Zero-point energy of ²⁰²Hg¹⁹F from local energies

The ²Σ⁺ state of ²⁰²Hg¹⁹F, not rotating and with electron spin ignored, is modelled in cm⁻¹ on the whole line by

H = −4.699 d²/dx² + V, V = 8990y² + 600y³ + 200y⁴, y = 1 − e⁻ˣ < 1.

Here x = 2.2(r − 2.076) for a bond length r in Å, and the reduced mass 17.365 u gives the kinetic coefficient K = 4.699. V was fitted to B3LYP/def2-TZVPP energies from 1.85 to 2.53 Å (rms error 5 cm⁻¹ about its unrounded minimum) and made to keep a single well outside that range; the rounded numbers define H.

Enclose the lowest eigenvalue E₀, and test the spectroscopic formulas for ²⁰²Hg¹⁹F against it. All claims are about this model, not about experiment.

Bounds, including any figure marked "at least", are rounded outwards (lower ones down, upper ones up). Slacks and percentages come from the printed numbers.

Expanding, V = 8990(x² − 0.9333x³ + 0.5055x⁴ + …). Perturbation theory then gives levels Y₀₀ + ωₑ(v + ½) − ωₑxₑ(v + ½)², with ωₑ = 2√(4.699·8990) = 411.066953, ωₑxₑ = 4.111015 and Dunham's constant Y₀₀ = −0.004579.

A Morse curve D(y − η)² has levels (2v + 1)√(KD)(1 − η) − K(v + ½)². With D = 8551 and η = −0.001, V minus that curve is about −0.008551 − 17.1y + 439y² + 600y³ + 200y⁴, which is at least −0.18 (lowest at y = 0.019). So

E₀ ≥ √(4.699·8551)·1.001 − 4.699/4 − 0.18 ≥ 199.2.

For A = d/dx + W(y), H = K A†A + U with U = V − KW² + K(1 − y)dW/dy, so E₀ ≥ min U. A linear W repeats the Morse comparison. A term wy² in W would cancel the 600y³ at w ≈ 1.46, and keeps U bounded below for |w| < √(200/4.699) = 6.52. Take

W = −0.46664 + 43.733y + 1.458y²,
U ≈ 204.4781 − 0.008767y − 4.5y² + 0.758y³ + 190y⁴.

U has minima 204.4515 at y = −0.110 and 204.4515 at y = 0.108, so E₀ ≥ 204.451. That removes 99% of the Morse bound's slack. It is still 0.050 under the best upper bound below, 204.500827. In an uncertified grid solution the discarded K⟨A†A⟩ accounts for 3.4×10⁻⁵ cm⁻¹, and the rest is the mean of U above the bound.

From above, take φ = exp(−43.35x − 43.8e⁻ˣ). Integrating by parts, 87.6⟨yⁿ⁺¹⟩ = (0.9 − n)⟨yⁿ⟩ + n⟨yⁿ⁻¹⟩, so ⟨y⟩ = 0.01027, ⟨y²⟩ = 0.011403797, ⟨y³⟩ = 9.137×10⁻⁵ and ⟨y⁴⟩ = 0.0003884. The kinetic energy is 4.699·43.35/2, and

E₀ ≤ ⟨H⟩ ≈ 101.85083 + 102.52013 + 0.05482 + 0.07767, at most 204.5035.

The local energy Hφ/φ ≈ 204.86 − 20.58y − 24.75y² + 600y³ + 200y⁴ has variance σ² = 3.3244. Also V ≥ 8570(y + 0.003)² − 2, which puts E₁ above 591.2. Temple's inequality, E₀ ≥ ⟨H⟩ − σ²/(E₁ − ⟨H⟩), then lowers ⟨H⟩ by 3.3244/(591.2 − 204.5035) ≈ 0.00860, to E₀ ≥ 204.4948.

Now multiply φ by a polynomial F(y). Any positive ψ gives Barta's bound E₀ ≥ min Hψ/ψ, which is the factorization with W = −ψ′/ψ; a linear program chooses F for it. Temple's bound uses the F of lowest energy (Ritz's). Each slack is the distance below 204.500827, relative to the anharmonic shift |E₀ − ωₑ/2| = 1.03.

degree ≤ | Barta | slack | Temple | slack | Ritz (upper) | time
0 | −1583.8 | 174000% | 204.4948 | 0.59% | 204.5035 | 200 ms
2 | 199.8 | 456% | 204.4960 | 0.47% | 204.5031 | 300 ms
4 | 204.30 | 19% | 204.500799 | 0.0027% | 204.500833 | 400 ms
6 | 204.4916 | 0.90% | 204.500826 | 9.7×10⁻⁵% | 204.500827 | 600 ms
8 | 204.50022 | 0.059% | 204.500826 | 9.7×10⁻⁵% | 204.500827 | 1.2 s

Barta's certificate for degree ≤ 6 is F = 1 + 0.016929y + 0.04044y² − 0.4567y³ − 0.466y⁴ − 0.312y⁵ + 0.18y⁶. Its local energy dips to 204.49163 at y = −0.230, 204.49161 at y = −0.029 and 204.49162 at y = 0.148, while φ has an rms width of 0.11 in y. Sturm's theorem shows that neither F nor (H − 204.4916)(Fφ)/φ has a root with y ≤ 1.

Barta's bound passes Temple's for φ alone at degree 8. For ²⁰²Hg¹⁹F the best enclosure is 204.500826 ≤ E₀ ≤ 204.500827 cm⁻¹. Hence ωₑ/2 = 205.53 is too high by at least 1.0, ωₑ/2 − ωₑxₑ/4 = 204.50572 is too high by at least 0.0048 and ωₑ/2 − ωₑxₑ/4 + Y₀₀ = 204.501144 is too high by at least 0.00031.

Gaps and ratios use the printed bounds unless stated. Intermediate decimals and uncertified values are each rounded from full precision. The final lower bound is the table's at degree 6, and the worked certificates are lower rungs.